Heisenberg ring of six spins with a staggered mode

With Pauli matrices X, Y, Z, and no cut-off on the quanta, whose energy is the unit,
H = h + a†a + gV(a + a†), g = 0.4,
h = 0.25(X₁X₂ + Y₁Y₂ + Z₁Z₂ + X₁X₆ + Y₁Y₆ + Z₁Z₆ + X₂X₃ + Y₂Y₃ + Z₂Z₃ + X₃X₄ + Y₃Y₄ + Z₃Z₄ + X₄X₅ + Y₄Y₅ + Z₄Z₅ + X₅X₆ + Y₅Y₆ + Z₅Z₆),
V = Z₁ − Z₂ + Z₃ − Z₄ + Z₅ − Z₆.
Enclose the lowest energy E.

Bounds are rounded outwards (lower ones down, upper ones up). Gaps come from the printed numbers.

h has the lowest level −2.8028. With |A|² = A†A, dropping |a + gV|² leaves h − 0.16V² ≥ −7.542, where
V² = 6 − 2(Z₁Z₂ − Z₁Z₃ + Z₁Z₄ − Z₁Z₅ + Z₁Z₆ + Z₂Z₃ − Z₂Z₄ + Z₂Z₅ − Z₂Z₆ + Z₃Z₄ − Z₃Z₅ + Z₃Z₆ + Z₄Z₅ − Z₄Z₆ + Z₅Z₆).
The bound ignores the commutators
C = [h, V] = i(X₁Y₂ − Y₁X₂ + X₁Y₆ − Y₁X₆ − X₂Y₃ + Y₂X₃ + X₃Y₄ − Y₃X₄ − X₄Y₅ + Y₄X₅ + X₅Y₆ − Y₅X₆),
D = [V, C] = −4(X₁X₂ + Y₁Y₂ + X₁X₆ + Y₁Y₆ + X₂X₃ + Y₂Y₃ + X₃X₄ + Y₃Y₄ + X₄X₅ + Y₄Y₅ + X₅X₆ + Y₅Y₆),
C†C = 12 − 2(Z₁Z₂ − X₁X₃ − Y₁Y₃ − X₁X₅ − Y₁Y₅ + Z₁Z₆ + Z₂Z₃ − X₂X₄ − Y₂Y₄ − X₂X₆ − Y₂Y₆ + Z₃Z₄ − X₃X₅ − Y₃Y₅ + Z₄Z₅ − X₄X₆ − Y₄Y₆ + Z₅Z₆) + 2(X₁Y₂X₃Y₄ − X₁Y₂Y₃X₄ − Y₁X₂X₃Y₄ + Y₁X₂Y₃X₄ − X₁X₂Y₃Y₆ + X₁Y₂X₃Y₆ + Y₁X₂Y₃X₆ − Y₁Y₂X₃X₆ − X₁Y₂X₄Y₅ + X₁Y₂Y₄X₅ + Y₁X₂X₄Y₅ − Y₁X₂Y₄X₅ + X₁Y₂X₅Y₆ − X₁Y₂Y₅X₆ − Y₁X₂X₅Y₆ + Y₁X₂Y₅X₆ + X₁X₃Y₄Y₆ − X₁Y₃X₄Y₆ − Y₁X₃Y₄X₆ + Y₁Y₃X₄X₆ − X₁X₄Y₅Y₆ + X₁Y₄X₅Y₆ + Y₁X₄Y₅X₆ − Y₁Y₄X₅X₆ + X₂Y₃X₄Y₅ − X₂Y₃Y₄X₅ − Y₂X₃X₄Y₅ + Y₂X₃Y₄X₅ − X₂Y₃X₅Y₆ + X₂Y₃Y₅X₆ + Y₂X₃X₅Y₆ − Y₂X₃Y₅X₆ + X₃Y₄X₅Y₆ − X₃Y₄Y₅X₆ − Y₃X₄X₅Y₆ + Y₃X₄Y₅X₆).

Eigenstates have ⟨[H, Va]⟩ = ⟨(C − V)a − gV²⟩ = 0. Adding cg times this and its adjoint turns the square into |a + g(1 − c)V − gcC|², and leaves h − g²[(1 + c²)V² − c(1 − c)D + c²C†C]. Its lowest level, a lower bound on E for any c, is at least −7.516 at c = 0.02, −7.507 at 0.03, −7.495 at 0.05, −7.508 at 0.1 and −7.592 at 0.15 (near the best of eleven values tried, 20 ms in all). For c = 0.05 the operator is
h − 0.1604V² + 0.0076D − 0.0004C†C.

The adiabatic bound works with the coordinate q = (a + a†)/2 instead. The zero-point energy of an oscillator of frequency κ gives a†a ≥ (1 − κ²)q² − (1 − κ)/2, and what is left can be minimized at each q. The lowest level of h + 0.8qV is concave in q, so it lies above its chords, and its slope is at most 4.8 in size. At q = 0, ±0.4, …, ±2.8 it is at least −2.803, −4.018, −5.742, −7.562, −9.421, −11.301, −13.192, −15.09. With κ = 0.05 the worst piece is −1.846 − 4.7275q + 0.9975q² − 0.475, at q ≈ 2.370, so E ≥ −7.923. A finer and wider grid gives −7.922 at κ = 0.05, and a coherent state at q = 2.4 gives E ≤ −7.431.

Ritz gives −4.050 with 1 quantum, −5.009 with 2, −6.222 with 4, −7.200 with 8 and −7.43721 with 16. From below, E ≥ x if every 64×64 pivot Fₙ = h + n − x − (n + 1)g²VFₙ₊₁⁻¹V is positive, where a completed square shows Fₙ ≥ n/2 for large n. With that and Ritz at 44 quanta, E is in [−7.4378523, −7.4378522] (0.2 s). Relative to the shift from h's level (≈ 4.64) the gaps are 2.2% (square), 1.2% (commutator) and 10% (adiabatic).

uncertified means | h | V² | D | C†C
lowest level at c = 0 | −2.04 | 34.38 | 9.45 | 16.18
at c = 0.05 | −1.97 | 34.79 | 8.12 | 17.09
Ritz state, with ⟨a†a⟩ ≈ 5.6 | −1.83 | 35.31 | 5.67 | 23.97

As g varies, with the lower bounds on the left:
g | square | commutator (c) | adiabatic (κ) | E | coherent state
0.1 | −3.001 | −2.969 (0.2) | −3.059 (0.6) | [−2.924, −2.923] | −2.803
0.2 | −3.717 | −3.637 (0.2) | −3.885 (0.2) | [−3.504, −3.503] | −3.436
0.3 | −5.202 | −5.129 (0.1) | −5.500 (0.1) | [−5.034, −5.033] | −5.017
0.4 | −7.542 | −7.495 (0.05) | −7.922 (0.05) | [−7.438, −7.437] | −7.431
0.6 | −14.590 | −14.567 (0.03) | −15.043 (0) | [−14.544, −14.543] | −14.534
0.8 | −24.614 | −24.602 (0.02) | −25.088 (0) | [−24.588, −24.587] | −24.585